Inner projections for two electrons in a three-dimensional trap, with truncated Coulomb repulsion

Two electrons in ℝ³ have H = ½(p₁² + p₂² + r₁² + r₂²) + V in oscillator units, with V = 0.8/(0.5 + r) at distance r. E is the lowest level with relative angular momentum 3 (a triplet) and an unexcited centre of mass.

Bounds are rounded outwards (lower ones down, upper ones up). Gaps come from the printed numbers.

Write the state as f(r) times the free r³ exp(−r²/4). On f, H = 6 + K + V, and means ⟨…⟩ have the weight r⁸ exp(−r²/2). Here Krᵏ = k rᵏ − k(k + 7) rᵏ⁻², so Kr² = −18 + 2r² and Kr³ = −30r + 3r³. Its levels are 0, 2, 4, … ⟨Krᵏ⟩ = 0 and ⟨r⟩ = μ = (128/35)√(2/π) ≈ 2.917978 give ⟨r²⟩ = 9, ⟨r³⟩ = 10μ, ⟨r⁴⟩ = 99, ⟨r⁵⟩ = 120μ, ⟨r⁶⟩ = 1287 and ⟨r⁷⟩ = 1680μ.

Schwarz's inequality gives V ≥ |g⟩⟨g|/⟨g²/V⟩ for any g. Choosing g = (K − ε)f makes this weaker repulsion solvable: it lifts as many of K's levels above ε as the quadratic form G = ⟨fg⟩ + ⟨g²/V⟩ has negative directions. Try f = 1, with Kf = 0 and 1/V = (0.5 + r)/0.8:
⟨(0.5 + r)f²⟩ = ⟨1/2 + r⟩ = 1/2 + μ.
So G ≈ 4.2725ε² − ε, negative from 0 to 0.234. Hence E − 6 ≥ 0.234.

At ε = 0.243, one level must be lifted:
f = 1 + 0.0133r² − 0.00148r³
g ≈ −0.4824 + 0.0444r + 0.0233681r² − 0.00408036r³ (used unrounded)
⟨fg⟩ ≈ ⟨−0.4824 + 0.0444r + 0.01695218r² − 0.002775888r³ + 0.00024508373r⁴ − 0.000088853576r⁵ + 6.0389328×10⁻⁶r⁶⟩ ≈ −0.280349
⟨g²/V⟩ ≈ ⟨0.1454436 + 0.264114r − 0.066405264r² − 0.021960342r³ + 0.0076296058r⁴ + 0.00011047734r⁵ − 0.00022796982r⁶ + 0.000020811672r⁷⟩ ≈ 0.280318.
G ≈ −0.000031 < 0, so E − 6 ≥ 0.243. Bazley's projection on 1, 2, 4, 8 and 16 of K's eigenfunctions gives 0.2340, 0.2417, 0.24309, 0.243247 and 0.24325858.

Building f from the first n of 1, r², r³, …, with Rayleigh–Ritz in the same, encloses E − 6. Gaps are relative to V's shift of this level, about 0.243.
n | lower | upper | gap | time
2 | 0.2417 | 0.2434 | 0.70% | 10 ms
3 | 0.24302 | 0.24327 | 0.10% | 10 ms
4 | 0.243221 | 0.243261 | 0.016% | 10 ms
6 | 0.2432578 | 0.2432593 | 0.00062% | 20 ms
8 | 0.243259145 | 0.243259218 | 3.0×10⁻⁵% | 30 ms
So 6.243259145 ≤ E ≤ 6.243259218.